Lowest level of a dodecomino with attractive walls

· · A B C D E
F G H I J K ·
L · · · · · ·

In the union of these 12 unit squares, a particle has the energy ∫|∇ψ|² + ∮αψ², so that ∂ψ/∂n + αψ = 0 on the boundary. Here α = −1.5 on every wall. Bound the lowest eigenvalue λ, in the continuum. How does λ respond to a change of one wall?

Bounds are rounded outwards (lower ones down, upper ones up). Gaps come from the printed bounds.

A constant ψ gives λ ≤ (−1.5×20)/12 = −5/2. Along a straight run of squares, the energy per unit probability is at least the lowest level of an interval with the same length and end coefficients.

direction | runs | length | α at the ends | level ≥
along x | ABCDE | 5 | −1.5, −1.5 | −2.255
along x | FGHIJK | 6 | −1.5, −1.5 | −2.252
along x | L | 1 | −1.5, −1.5 | −3.922
along y | AH, BI, CJ, DK, FL | 2 | −1.5, −1.5 | −2.631
along y | E, G | 1 | −1.5, −1.5 | −3.922

No square's two runs are cheaper than L's, so slicing gives λ ≥ −6.553.

From above, try a piecewise bilinear ψ with these corner values:

 ·  ·  0  0  0  0  0  0
 5  1  0  0  0  0  0  0
 4  2  0  0  0  0  0  ·
15 15  ·  ·  ·  ·  ·  ·

Summed over A to L, ∫|∇ψ|² = (0 + 0 + 0 + 0 + 0 + 58 + 16 + 0 + 0 + 0 + 0 + 874)/6 = 158 and ∫ψ² = (0 + 0 + 0 + 0 + 0 + 352 + 28 + 0 + 0 + 0 + 0 + 3352)/36 = 311/3. The integral of ψ² is 444 where α = −1.5. So λ ≤ −1524/311 ≤ −4.900.

Hersch's method gives each shared edge its own number p, and adds p∫ψ² over that edge to the energy on one side and −p∫ψ² on the other, which changes nothing in total. Each square then separates into intervals with these Robin coefficients at their ends (α at walls), and λ is at least the lowest square's level. The table gives each interval's two coefficients and its ground state, with rounded constants and coordinates measured within the square, and adds up the exact levels, each rounded down.

square | x ends: ground state | y ends: ground state | level ≥
A | (−1.5, 1.7): sinh(1.49(1−x) + 1.4) | (−1.5, −1.5): cosh(1.98y − 0.99) | −2.221 − 3.922 = −6.143
B | (−1.7, 1.7): exp(−1.7x) | (−1, −1.5): cosh(1.81y − 0.62) | −2.890 − 3.272 = −6.162
C | (−1.7, 1.1): cosh(1.72(1−x) + 0.75) | (−0.8, −1.5): cosh(1.76y − 0.49) | −2.973 − 3.092 = −6.065
D | (−1.1, −1.5): cosh(1.84x − 0.69) | (−0.3, −1.5): cosh(1.66y − 0.18) | −3.376 − 2.768 = −6.144
E | (1.5, −1.5): exp(1.5x) | (−1.5, −1.5): cosh(1.98y − 0.99) | −2.250 − 3.922 = −6.172
F | (−1.5, 1.5): exp(−1.5x) | (−1.5, −1.5): cosh(1.98y − 0.99) | −2.250 − 3.922 = −6.172
G | (−1.5, 1.9): sinh(1.48(1−x) + 1.0) | (−1.5, −1.5): cosh(1.98y − 0.99) | −2.194 − 3.922 = −6.116
H | (−1.9, 1.9): exp(−1.9x) | (−1.5, 1.5): exp(−1.5y) | −3.610 − 2.250 = −5.860
I | (−1.9, 1.9): exp(−1.9x) | (−1.5, 1): cosh(1.53(1−y) + 0.78) | −3.610 − 2.341 = −5.951
J | (−1.9, 1.3): cosh(1.92(1−x) + 0.83) | (−1.5, 0.8): cosh(1.54(1−y) + 0.57) | −3.671 − 2.385 = −6.056
K | (−1.3, −1.5): cosh(1.90x − 0.84) | (−1.5, 0.3): cosh(1.59(1−y) + 0.19) | −3.620 − 2.522 = −6.142
L | (−1.5, −1.5): cosh(1.98x − 0.99) | (−1.5, 1.5): exp(−1.5y) | −3.922 − 2.250 = −6.172

Hence λ ≥ −6.172, set by E, F and L. Subdividing tightens this. Each row below uses the optimal p on its grid for the lower bound, and Rayleigh–Ritz with piecewise biquadratic functions for the upper one. Graded parts grow as 1:3:5:… from both ends.

parts per side | numbers p | functions | lower | upper | gap/(−upper) | time
1 | 14 | 69 | −6.172 | −6.104 | 1.1% | 5 ms
2 equal | 76 | 233 | −6.145 | −6.123 | 0.36% | 20 ms
4 graded | 344 | 849 | −6.1339 | −6.1282 | 0.093% | 30 ms
8 graded | 1456 | 3233 | −6.1305 | −6.1290 | 0.024% | 90 ms
16 graded | 5984 | 12609 | −6.12947 | −6.12911 | 0.0059% | 0.4 s

With a single wall changed, the same two methods give these enclosures of λ, for seven of the ten walls.

wall | α | lower | upper
top of FG | −1.5 → 0 | −6.077 | −6.075
bottom of E | −1.5 → 0 | −6.130 | −6.129
top of ABCDE | −1.5 → 0 | −6.130 | −6.129
right of K | −1.5 → 0 | −6.130 | −6.129
bottom of L | −1.5 → 0 | −6.074 | −6.073
left of A | −1.5 → 0 | −6.130 | −6.128
bottom of GHIJK | −1.5 → 0 | −6.114 | −6.112